Beyond T2 with three-electron density matrices: diphosphorus (P₂) at 3.8 Å, (10e, 8o)

The bond is stretched from 1.89 to 3.8 Å. H is the Coulomb Hamiltonian of 10 electrons in the 8 natural orbitals of a ¹Ag CASSCF/cc-pVTZ solution, with 10 inner orbitals (3 ag, 1 b₂g, 1 b₃g, 3 b₁u, 1 b₂u, 1 b₃u) kept full. This finite model is defined by its integrals in double precision, and its lower bounds say nothing about the continuum.

Orbitals (D2h labels; main atomic weights):
1 (ag): mainly s (σ); P 3s 94%
2 (b₁u): mainly s (σ); P 3s 95%
3 (ag): σ; P 3p 100%
4 (b₂u), 5 (b₃u): π; P 3p 100%
6 (b₂g), 7 (b₃g): π*; P 3p 100%
8 (b₁u): σ*; P 3p 100%

The determinant Φ with occupations |22222000⟩ lies at −681.0143 hartree. E is H's lowest singlet eigenvalue, in millihartree (mEh) from there, and −E will be called the correlation energy. How much of the gap that the two-electron conditions leave do the four three-electron conditions close, and which of them matter?

Energy bounds are rounded outwards (lower ones down, upper ones up). The gaps and percentages that follow come from the printed numbers, except the last sentence's shares, which are rounded to add up to 100%.

⟨H⟩ is linear in the one- and two-electron density matrices (the moments), so its minimum under conditions that every state obeys is a lower bound, here certified in interval arithmetic. The minimizing moments are called the optimum. With annihilators a, occupations n = a†a and their total N, ⟨B†B⟩ ≥ 0 for any linear combination B of monomials aa (D), a†a† (Q) or a†a (G). For aaa (T1) or a†aa (T2), the three-electron terms cancel in ⟨B†B + BB†⟩ ≥ 0. The moments are spin-invariant, and obey the sum rules ⟨X(N − 10)⟩ = ⟨XS_z⟩ = 0 for X = 1 or a†a.

Full CI (176 ¹Ag functions) gives a state Ψ with the leading weights |22211110⟩ 0.119, |22222000⟩ 0.109, |22220200⟩ 0.090, |22202020⟩ 0.090, |22121101⟩ 0.079, |22112011⟩ 0.079. With such a weight, Φ may lie well above the Hartree–Fock determinant, which would make relative gaps look smaller. Ψ proves E ≤ −419.6670 and is numerically exact, so a lower bound's gap to that is its own slack. With two-electron moments alone:
conditions | E ≥ | gap | gap over −E | seconds
DQG | −421.96 | 2.293 | 0.55% | 0.2
DQG+T1 | −420.335 | 0.668 | 0.16% | 0.2
DQG+T1+T2 | −419.7194 | 0.0524 | 0.012% | 1.0

T1 and T2 each ask only that a sum of two squares be positive. With three-electron moments as further unknowns, each square can be held positive alone: ⟨B†B⟩ ≥ 0 for B of type aaa (D3) and a†a†a† (Q3), which add up to T1, and a†aa (E3) and a†a†a (F3), which add up to T2. The sum rules, now also with X = a†a†aa, tie the 120 electron triples to the 45 pairs. The unknowns grow from 202 to 2,326, and the new conditions are matrices of these sizes, by spatial symmetry.
operators | ag | b₁g | b₂g | b₃g | au | b₁u | b₂u | b₃u
D3, Q3, spin 1/2 | 26 | 16 | 21 | 21 | 16 | 26 | 21 | 21
D3, Q3, spin 3/2 | 6 | 8 | 7 | 7 | 8 | 6 | 7 | 7
E3, F3, spin 1/2 | 80 | 48 | 64 | 64 | 48 | 80 | 64 | 64
E3, F3, spin 3/2 | 32 | 24 | 28 | 28 | 24 | 32 | 28 | 28

Each line below adds some of them to DQG+T1+T2. An eigenvalue is the least value of a condition's mean square over B with coefficients of norm 1, and the last column has those below −10⁻⁵ of the conditions left out, at the optimum found. That optimum is uncertified. Its three-electron moments do not enter ⟨H⟩ and need not be unique, so one violated inequality can sometimes be mended at no cost, even where the whole condition cannot.
added | E ≥ | gap over −E | share of the DQG+T1+T2 gap closed | seconds | eigenvalues
D3 and Q3 | −419.7171 | 0.012% | 4.4% | 37 | E3 −0.026, F3 −0.026
E3 | −419.7052 | 0.0091% | 27% | 26 | Q3 −0.00052, F3 −0.00063
F3 | −419.6744 | 0.0018% | 86% | 41 | E3 −0.00002
E3 and F3 | −419.6729 | 0.0014% | 89% | 33 | –
all four | −419.6723 | 0.0013% | 90% | 29 | –

With D3 and Q3, the optimum violates F3, for example on orbitals 4, 5 [π], 6, 7 [π*] and 8 [σ*]. Take B₁ = a†₆↓a†₈↑a₄↓, B₂ = a†₆↑a†₈↑a₄↑, B₃ = a†₅↓a†₈↑a₇↓ and B₄ = a†₅↑a†₈↑a₇↑.
rounded mean of | Ψ | optimum
B₁†B₁ = n₄↓(1−n₆↓)(1−n₈↑) = n₄↓ − n₄↓n₆↓ − n₄↓n₈↑ + n₄↓n₆↓n₈↑ | 0.198 | 0.205
B₂†B₂ = n₄↑(1−n₆↑)(1−n₈↑) | 0.197 | 0.192
B₃†B₃ = (1−n₅↓)n₇↓(1−n₈↑) | 0.157 | 0.162
B₄†B₄ = (1−n₅↑)n₇↑(1−n₈↑) | 0.159 | 0.155
B₁†B₂ = −(1−n₈↑)a†₄↓a†₆↑a₆↓a₄↑ | 0.039 | 0.034
B₁†B₃ = (1−n₈↑)a†₄↓a†₅↓a₇↓a₆↓ | −0.072 | −0.077
B₁†B₄ = (1−n₈↑)a†₄↓a†₅↑a₇↑a₆↓ | −0.144 | −0.150
B₂†B₃ = (1−n₈↑)a†₄↑a†₅↓a₇↓a₆↑ | −0.144 | −0.150
B₂†B₄ = (1−n₈↑)a†₄↑a†₅↑a₇↑a₆↑ | −0.072 | −0.077
B₃†B₄ = −(1−n₈↑)a†₅↑a†₇↓a₇↑a₅↓ | 0.039 | 0.034
For B = B₁ + B₂ + B₃ + B₄, the last column gives ⟨B†B⟩ = 0.205 + 0.192 + 0.162 + 0.155 + 2×0.034 − 2×0.077 − 2×0.150 − 2×0.150 − 2×0.077 + 2×0.034 = −0.058, against 0.003 in Ψ. T2 lets this pass, because the optimum's ⟨BB†⟩ is just large enough to make up for it. Imposing this 4×4 block alone gains next to nothing.

With E3, the optimum violates F3, for example on orbitals 1, 2 [mainly s (σ)], 3 [σ] and 8 [σ*]. Take B₁ = a†₈↑a†₈↓a₁↓, B₂ = a†₃↑a†₃↓a₁↓ and B₃ = a†₁↑a†₂↓a₈↓, with B₁†B₃ = 0.
rounded mean of | Ψ | optimum
B₁†B₁ = n₁↓(1−n₈↑)(1−n₈↓) = n₁↓ − n₁↓n₈↑ − n₁↓n₈↓ + n₁↓n₈↑n₈↓ | 0.48094 | 0.48137
B₂†B₂ = n₁↓(1−n₃↑)(1−n₃↓) | 0.22471 | 0.22450
B₃†B₃ = (1−n₁↑)(1−n₂↓)n₈↓ | 0.00001 | 0.00002
B₁†B₂ = n₁↓a†₃↑a†₃↓a₈↓a₈↑ | −0.32869 | −0.32867
B₂†B₃ = a†₁↓a₃↓a₃↑a†₁↑a†₂↓a₈↓ = −a†₁↑a†₁↓a†₂↓a₈↓a₃↓a₃↑ | 0.00000 | 0.00042
For B = 2B₁ + 3B₂ − 4B₃, the last column gives ⟨B†B⟩ = 4×0.48137 + 9×0.22450 + 16×0.00002 − 12×0.32867 − 24×0.00042 = −0.00782, against 0.00203 in Ψ. T2 lets this pass, because the optimum's ⟨BB†⟩ is about 10, which makes up for it. Imposing this 3×3 block alone gains next to nothing.

The optima can be compared with Ψ. In this selection, n with no arrow counts both spins, and S is an orbital's spin.
rounded mean of | Ψ | all four | DQG+T1+T2 | DQG
n₁ | 2.000 | 2.000 | 2.000 | 1.999
n₂ | 1.999 | 1.999 | 1.999 | 1.998
n₃ | 1.257 | 1.257 | 1.258 | 1.318
n₄, n₅ | 1.056 | 1.057 | 1.059 | 1.076
n₆, n₇ | 0.944 | 0.943 | 0.941 | 0.926
n₈ | 0.744 | 0.744 | 0.743 | 0.683
a†₇↑a†₇↓a₄↓a₄↑ | −0.338 | −0.338 | −0.338 | −0.317
a†₈↑a†₈↓a₃↓a₃↑ | −0.329 | −0.329 | −0.329 | −0.435
a†₈↑a†₈↓a₂↓a₂↑ | −0.012 | −0.012 | −0.012 | −0.017
S₄·S₅ | −0.088 | −0.088 | −0.089 | −0.137
S₄·S₆ | −0.087 | −0.086 | −0.086 | −0.188

So −419.6723 ≤ E ≤ −419.6670. The three-electron conditions divide the gap by about 0.0524/0.0053 = 9.9, for 29 times the run time. What is left is the sum of the certificate's squares in Ψ. In the one found, before rounding, F3 holds 71%, E3 holds 24% and Q3 holds 5%.